Three-index conditions on a few orbitals: the acetaldehyde enolate ion (H₂CCHO⁻) with C2–O at 2.5 Å, (8e, 8o)

The model geometry is planar Cs, with these bond lengths in Å: C1–C2 1.39; C2–O 1.25; C1–H1 1.09; C1–H2 1.09; C2–H3 1.14. Angles: O–C2–C1 131°, H1–C1–C2 121°, H2–C1–C2 121°, H3–C2–C1 111°. Dihedral: H1–C1–C2–O 0°. From there C2–O is set to 2.5 Å, the pieces moving rigidly. H is the Coulomb Hamiltonian of 8 electrons in the 8 natural orbitals of a ¹A′ CASSCF/cc-pVDZ solution, with 8 inner orbitals (7 a′, 1 a″) kept full. This finite model is defined by its integrals in double precision, and its lower bounds say nothing about the continuum.

Orbitals (Cs labels; main atomic weights):
1 (a′): σ(C1–H1, C1–H2); H1 1s 33%, C1 2p 28%, C1 2s 26%
2 (a′): σ(C1–H1, C1–H2); C1 2p 50%, H2 1s 33%
3 (a″): π(C1–C2); C1 2p 56%, C2 2p 43%
4 (a′): σ(C2–O); C2 2p 42%, O 2p 39%
5 (a′): σ*(C2–O); O 2p 59%, C2 2p 26%
6 (a″): π*(C1–C2); C2 2p 56%, C1 2p 44%
7 (a′): σ*(C1–H1, C1–H2); H2 1s 30%, C1 2s 29%, H1 1s 23%
8 (a′): σ*(C1–H1, C1–H2); C1 2p 41%, H1 1s 29%

The determinant Φ with occupations |22220000⟩ lies at −152.0346 hartree. E is H's lowest singlet eigenvalue, in millihartree (mEh) from there, and −E will be called the correlation energy. On which orbitals must T1 and T2′ be imposed to mend the DQG lower bound?

Energy bounds are rounded outwards (lower ones down, upper ones up). The gaps and percentages that follow come from the printed numbers.

⟨H⟩ is linear in the one- and two-electron density matrices (the moments), so its minimum under conditions that every state obeys is a lower bound, here certified in interval arithmetic. The minimizing moments are called the optimum. With annihilators a, occupations n = a†a and their total N, ⟨B†B⟩ ≥ 0 for any linear combination B of monomials aa (D), a†a† (Q) or a†a (G). For aaa (T1) or a†aa (T2), the three-electron terms cancel in ⟨B†B + BB†⟩ ≥ 0. T2′ is ⟨B†B + CC†⟩ ≥ 0, where C is of type a†aa and B adds single annihilators to it. The moments are spin-invariant, and obey the sum rules ⟨X(N − 8)⟩ = ⟨XS_z⟩ = 0 for X = 1 or a†a.

Full CI (924 ¹A′ functions) gives a state Ψ with the leading weights |22220000⟩ 0.777, |22202000⟩ 0.146, |22020200⟩ 0.033, |22111100⟩ 0.013, |22002200⟩ 0.0073, |11220011⟩ 0.0041 and occupations 1.980, 1.978, 1.899, 1.672, 0.328, 0.103, 0.023, 0.018. Ψ proves E ≤ −166.620 and is numerically exact, so a lower bound's gap to that is its own slack. DQG gives E ≥ −180.70 in 0.4 s, a gap of 14.08 mEh, or 8.5% of the correlation energy.

Restricted to k orbitals, T1 and T2′ are matrices with one row for each operator, or k(2k² − k + 1) spin-adapted rows. The DQG optimum, with (uncertified) occupations 1.975, 1.975, 1.883, 1.669, 0.332, 0.117, 0.027, 0.023, violates them by over 10⁻⁵ on 10 of the 28 pairs, 51 of the 56 triples and 70 of the 70 quadruples of orbitals. An eigenvalue is the least value of a condition's mean square over B with coefficients of norm 1. Each line below adds the conditions on one of the most violated sets to DQG, or on all sets of a size at once, as separate matrices.
orbitals | rows | lowest eigenvalue | E ≥ | DQG gap closed
{5,7} | 14 | −0.0033 | −180.68 | 0.1%
{3,4} | 14 | −0.0020 | −180.60 | 0.7%
{4,5,6} | 48 | −0.0053 | −180.16 | 3.8%
{3,4,5} | 48 | −0.0048 | −180.38 | 2.3%
{2,4,6} | 48 | −0.0047 | −180.65 | 0.4%
{3,4,5,6} | 116 | −0.024 | −178.06 | 19%
{1,4,5,7} | 116 | −0.0083 | −180.30 | 2.8%
{2,4,5,6} | 116 | −0.0070 | −179.74 | 6.8%
{2,3,4,6} | 116 | −0.0064 | −180.29 | 2.9%
all pairs | 392 | – | −180.55 | 1.1%
all triples | 2688 | – | −179.60 | 7.8%
all quadruples | 8120 | – | −175.01 | 40%

Now grow the best of those quadruples, 3 [π(C1–C2)], 4 [σ(C2–O)], 5 [σ*(C2–O)] and 6 [π*(C1–C2)], by adding each time the orbital that exposes the lowest eigenvalue. The DQG optimum violates T1 on the set. Take B₁ = a₅↑a₃↓a₃↑ and B₂ = a₆↑a₄↓a₃↑ (braces are anticommutators).
rounded mean of | Ψ | DQG
{B₁†, B₁} = n₃↑n₃↓n₅↑ + (1−n₃↑)(1−n₃↓)(1−n₅↑) = 1 − n₃↑ − n₃↓ − n₅↑ + n₃↑n₃↓ + n₃↑n₅↑ + n₃↓n₅↑ | 0.183 | 0.180
{B₂†, B₂} = n₃↑n₄↓n₆↑ + (1−n₃↑)(1−n₄↓)(1−n₆↑) | 0.009 | 0.003
{B₁†, B₂} = [n₃↑ + (1−n₃↑)]a†₃↓a†₅↑a₆↑a₄↓ = a†₃↓a†₅↑a₆↑a₄↓ | 0.035 | 0.045
In the last column the cross term's size exceeds the Cauchy–Schwarz limit √(0.180×0.003) = 0.023. For B = B₁ − 3B₂, ⟨B†B + BB†⟩ = 0.180 + 9×0.003 − 6×0.045 = −0.063, against 0.054 in Ψ.
The DQG optimum violates T2′ on the set. Take B₁ = a†₄↓a₅↓a₃↑ and B₂ = a†₄↓a₆↓a₄↑.
rounded mean of | Ψ | DQG
{B₁†, B₁} = n₃↑(1−n₄↓)n₅↓ + (1−n₃↑)n₄↓(1−n₅↓) = n₄↓ − n₃↑n₄↓ + n₃↑n₅↓ − n₄↓n₅↓ | 0.186 | 0.185
{B₂†, B₂} = n₄↑(1−n₄↓)n₆↓ + (1−n₄↑)n₄↓(1−n₆↓) | 0.009 | 0.001
{B₁†, B₂} = [(1−n₄↓) + n₄↓]a†₃↑a†₅↓a₆↓a₄↑ = a†₃↑a†₅↓a₆↓a₄↑ | 0.035 | 0.045
In the last column the cross term's size exceeds the Cauchy–Schwarz limit √(0.185×0.001) = 0.014. For B = B₁ − 3B₂, ⟨B†B + BB†⟩ = 0.185 + 9×0.001 − 6×0.045 = −0.076, against 0.057 in Ψ. With 116 rows on {3,4,5,6} (0.5 s), E ≥ −178.06: 19% of the DQG gap is closed.

Adding orbital 1, 2, 7 or 8 would expose an eigenvalue of −0.0057, −0.0091, −0.0078 or −0.0087, so 2 [σ(C1–H1, C1–H2)] is next. The previous optimum violates T1 on the enlarged set. Take B₁ = a₆↑a₅↑a₂↓ and B₂ = a₆↑a₅↑a₄↓.
rounded mean of | Ψ | optimum
{B₁†, B₁} = n₂↓n₅↑n₆↑ + (1−n₂↓)(1−n₅↑)(1−n₆↑) = 1 − n₂↓ − n₅↑ − n₆↑ + n₂↓n₅↑ + n₂↓n₆↑ + n₅↑n₆↑ | 0.0160 | 0.0095
{B₂†, B₂} = n₄↓n₅↑n₆↑ + (1−n₄↓)(1−n₅↑)(1−n₆↑) | 0.0009 | 0.0008
{B₁†, B₂} = [n₅↑n₆↑ − (1−n₅↑)(1−n₆↑)]a†₂↓a₄↓ = −(1 − n₅↑ − n₆↑)a†₂↓a₄↓ | 0.0015 | 0.0069
In the last column the cross term's size exceeds the Cauchy–Schwarz limit √(0.0095×0.0008) = 0.0028. For B = B₁ − 2B₂, ⟨B†B + BB†⟩ = 0.0095 + 4×0.0008 − 4×0.0069 = −0.0149, against 0.0136 in Ψ.
The previous optimum violates T2′ on the enlarged set. Take B₁ = a†₃↓a₅↑a₂↑ and B₂ = a†₃↓a₅↑a₄↑.
rounded mean of | Ψ | optimum
{B₁†, B₁} = n₂↑(1−n₃↓)n₅↑ + (1−n₂↑)n₃↓(1−n₅↑) = n₃↓ − n₂↑n₃↓ + n₂↑n₅↑ − n₃↓n₅↑ | 0.0177 | 0.0112
{B₂†, B₂} = (1−n₃↓)n₄↑n₅↑ + n₃↓(1−n₄↑)(1−n₅↑) | 0.0008 | 0.0008
{B₁†, B₂} = [(1−n₃↓)n₅↑ − n₃↓(1−n₅↑)]a†₂↑a₄↑ = −(n₃↓ − n₅↑)a†₂↑a₄↑ | 0.0019 | 0.0070
In the last column the cross term's size exceeds the Cauchy–Schwarz limit √(0.0112×0.0008) = 0.0030. For B = B₁ − 2B₂, ⟨B†B + BB†⟩ = 0.0112 + 4×0.0008 − 4×0.0070 = −0.0136, against 0.0133 in Ψ. With 230 rows on {2,3,4,5,6} (0.6 s), E ≥ −176.90: 27% of the DQG gap is closed.

Adding orbital 1, 7 or 8 would expose an eigenvalue of −0.0074, −0.0082 or −0.010, so 8 [σ*(C1–H1, C1–H2)] is next. The previous optimum violates T1 on the enlarged set. Take B₁ = a₅↑a₄↑a₂↑ and B₂ = a₈↑a₄↑a₂↑.
rounded mean of | Ψ | optimum
{B₁†, B₁} = n₂↑n₄↑n₅↑ + (1−n₂↑)(1−n₄↑)(1−n₅↑) = 1 − n₂↑ − n₄↑ − n₅↑ + n₂↑n₄↑ + n₂↑n₅↑ + n₄↑n₅↑ | 0.0039 | 0.0049
{B₂†, B₂} = n₂↑n₄↑n₈↑ + (1−n₂↑)(1−n₄↑)(1−n₈↑) | 0.0028 | 0.0000
{B₁†, B₂} = [n₂↑n₄↑ − (1−n₂↑)(1−n₄↑)]a†₅↑a₈↑ = −(1 − n₂↑ − n₄↑)a†₅↑a₈↑ | −0.0003 | −0.0027
In the last column B₂ has a mean square of about zero, which by Cauchy–Schwarz leaves no room for such a cross term. For B = B₁ + 2B₂, ⟨B†B + BB†⟩ = 0.0049 + 4×0.0000 − 4×0.0027 = −0.0059, against 0.0139 in Ψ.
The previous optimum violates T2′ on the enlarged set. Take B₁ = a†₈↓a₅↑a₄↑, B₂ = a†₃↓a₄↑a₃↑ and B₃ = a†₈↓a₈↑a₄↑.
rounded mean of | Ψ | optimum
{B₁†, B₁} = n₄↑n₅↑(1−n₈↓) + (1−n₄↑)(1−n₅↑)n₈↓ = n₈↓ + n₄↑n₅↑ − n₄↑n₈↓ − n₅↑n₈↓ | 0.0044 | 0.0039
{B₂†, B₂} = n₃↑(1−n₃↓)n₄↑ + (1−n₃↑)n₃↓(1−n₄↑) | 0.0031 | 0.0033
{B₃†, B₃} = n₄↑n₈↑(1−n₈↓) + (1−n₄↑)(1−n₈↑)n₈↓ | 0.0046 | 0.0025
{B₁†, B₂} = −[n₄↑ + (1−n₄↑)]a†₃↓a†₅↑a₈↓a₃↑ = −a†₃↓a†₅↑a₈↓a₃↑ | −0.0005 | −0.0027
{B₁†, B₃} = [n₄↑(1−n₈↓) − (1−n₄↑)n₈↓]a†₅↑a₈↑ = (n₄↑ − n₈↓)a†₅↑a₈↑ | 0.0000 | −0.0025
{B₂†, B₃} = −[n₄↑ + (1−n₄↑)]a†₃↑a†₈↓a₈↑a₃↓ = −a†₃↑a†₈↓a₈↑a₃↓ | −0.0002 | −0.0013
For B = B₁ + B₂ + B₃, the last column gives ⟨B†B + BB†⟩ = 0.0039 + 0.0033 + 0.0025 − 2×0.0027 − 2×0.0025 − 2×0.0013 = −0.0033, against 0.0107 in Ψ. With 402 rows on {2,3,4,5,6,8} (1.1 s), E ≥ −175.19: 39% of the DQG gap is closed.

Adding orbital 1 or 7 would expose an eigenvalue of −0.0086 or −0.012, so 7 [σ*(C1–H1, C1–H2)] is next. With 644 rows on {2,3,4,5,6,7,8} (2.4 s), E ≥ −173.36: 52% of the DQG gap is closed.

Orbital 1 [σ(C1–H1, C1–H2)] comes last. With 968 rows on {1,2,3,4,5,6,7,8} (6.8 s), E ≥ −167.129: 96% of the DQG gap is closed, and 0.509 mEh (0.31% of the correlation energy) is left.

Leaving one orbital out loses part of the full gain, from DQG to T1 and T2′ on all orbitals:
orbital | occupation in Ψ | E ≥ | share of the full gain lost
1 [σ(C1–H1, C1–H2)] | 1.980 | −173.36 | 46%
2 [σ(C1–H1, C1–H2)] | 1.978 | −173.29 | 45%
3 [π(C1–C2)] | 1.899 | −174.41 | 54%
4 [σ(C2–O)] | 1.672 | −173.80 | 49%
5 [σ*(C2–O)] | 0.328 | −173.22 | 45%
6 [π*(C1–C2)] | 0.103 | −174.84 | 57%
7 [σ*(C1–H1, C1–H2)] | 0.023 | −173.14 | 44%
8 [σ*(C1–H1, C1–H2)] | 0.018 | −172.23 | 38%

So 7 of the 8 orbitals, with 67% of the rows, bring 54% of what all 8 gain.